How a Zeeman field on C4 polarizes the rest of 1,2,5-thiadiazole

1,2,5-Thiadiazole, C₂H₂N₂S, is the planar ring S–N–CH–CH–N, numbered 1 to 5 in that order. The ring atoms lie on a circle in the yz plane, with z pointing from its centre to S1 and numbers increasing from +z towards +y, and outside bonds are radial. Its bonds, and their symmetric copies, are S1–N2 = 1.66, N2–C3 = 1.31, C3–C4 = 1.44 and C–H = 1.09 Å. Ĥ is the Coulomb Hamiltonian of 6 π electrons (38 more are frozen) in 5 orbitals: π₁² π₂² π₃² of Hartree–Fock (RHF) in cc-pVDZ, and the 2 virtual π combinations closest to the STO-3G space. Its rounded integrals define a finite-basis problem, not the continuum one. Energies are in Eh, with totals counted from E(RHF) = −583.302 Eh. The Fock levels are π₁ −0.596 (26% on S1), π₂ −0.428 (38% each on N2 and N5), π₃ −0.369 (59% on S1), π₄ 0.160 (29% each on N2 and N5) and π₅ 0.312 (38% each on C3 and C4). Percentages are uncertified weights of orbitals on atoms and, below, of vectors in excitations i → a of the RHF determinant (only the largest are listed).

ψ is the lowest of 28 ¹A₁ states (in C₂v), with energy E₀. Let O_b be the π spin S_z on atom b, in Löwdin-orthogonalized projections of the valence STO-3G functions. Adding −εO_a to Ĥ, where a is C4, changes ⟨O_b⟩ by εR_b to first order. Bound R_b, first when b is S1. Bounds are rounded outwards. Widths are taken from the printed bounds; other table entries, intermediate steps and diagnostics use unrounded values.

As an exception, the self-response's ratio to the uncoupled one comes from the printed numbers. Its range is rounded outwards.

R_b = 2⟨f|K⁻¹|g⟩, where K = Ĥ − E₀, and f and g are O_aψ and O_bψ, both triplets. An untimed diagonalization, then verified, supplies ψ and the gap in K ⪰ Δ for each symmetry in which f has a part:
symmetry | states | lowest state | Δ | f consists of | ‖f‖ | ‖g‖ | ⟨f, g⟩
³A₁ | 21 | 73% π₃ → π₄ | 0.225 | 46% π₂ → π₅ and 26% π₃ → π₄ | 0.244 | 0.2486 | −0.0099
³B₂ | 24 | 83% π₂ → π₄ | 0.194 | 43% π₃ → π₅ and 35% π₁ → π₅ | 0.3191 | 0 | 0

For any x and y, with residuals r = f − Kx and s = g − Ky, J = ⟨f, y⟩ + ⟨x, s⟩ is off by ⟨r|K⁻¹|s⟩. As ‖2K⁻¹ − 1/Δ‖ ≤ 1/Δ, R_b lies in 2J + (⟨r, s⟩ ± ‖r‖‖s‖)/Δ, summed over symmetries (Barnsley–Robinson). With x = y = 0 this is (−0.009851 ± 0.2440×0.2486)/0.225 ≈ [−0.32, 0.23]. Taking x = f/ω, with f's mean excitation energy ω = 0.260 and 0.302, and y likewise, gives −0.1336 + (−0.002040 ± 0.06878×0.07571)/0.225 ≈ [−0.166, −0.119]. Later rows make J stationary in larger spaces: the span of O_cψ over all atoms c, or excitations of the determinant. Widths are relative to the uncertified R_b = −0.146.
x and y | dimension | ms | 2J | centre shift | ± | R_b | relative width | R_a
x = y = 0 | 0 | 2 | 0 | −0.044 | 0.27 | [−0.32, 0.23] | 377% | [0.00, 1.58]
x ∝ f, y ∝ g | 2 | 2 | −0.1336 | −0.0091 | 0.0231 | [−0.166, −0.119] | 32% | [1.13, 1.39]
span of all O_cψ | 4 | 3 | −0.1335 | −0.0154 | 0.0201 | [−0.170, −0.128] | 29% | [1.19, 1.40]
singles | 6 | 2 | −0.114 | −0.052 | 0.133 | [−0.30, −0.03] | 185% | [1.02, 1.98]
up to doubles | 24 | 2 | −0.133 | −0.028 | 0.093 | [−0.26, −0.06] | 137% | [1.08, 1.92]
up to triples | 42 | 2 | −0.14605 | 0.00071 | 0.00071 | [−0.1461, −0.1446] | 1.0% | [1.2604, 1.2681]

Pooling the symmetries, with one gap and total norms, would make the doubles' interval 2.2 times as wide. The 4 vectors made from the correlated ψ give an interval 4.8 times narrower than the 24 excitations of the determinant.

For all atoms, beside the uncertified sum over uncoupled RHF orbitals:
b | bonds from C4 | ⟨f, g⟩ | uncoupled | x ∝ f, y ∝ g | span of all O_cψ | up to triples | first of all the trial spaces to fix the sign
C4 | 0 | 0.1613 | 0.352 | [1.13, 1.39] | [1.19, 1.40] | [1.2604, 1.2681] | x ∝ f, y ∝ g
C3 | 1 | −0.0423 | −0.064 | [−0.44, −0.17] | [−0.43, −0.22] | [−0.3068, −0.2991] | x ∝ f, y ∝ g
N5 | 1 | −0.1237 | −0.238 | [−1.21, −0.98] | [−1.21, −1.02] | [−1.100, −1.088] | x ∝ f, y ∝ g
S1 | 2 | −0.0099 | −0.054 | [−0.166, −0.119] | [−0.170, −0.128] | [−0.1461, −0.1446] | x ∝ f, y ∝ g
N2 | 2 | 0.0145 | 0.004 | [0.17, 0.40] | [0.19, 0.39] | [0.272, 0.284] | x ∝ f, y ∝ g

Alternation of the sign with the number of bonds provably fails at S1. By the best bounds on R_a, the self-response is 3.58 to 3.61 times the uncoupled one.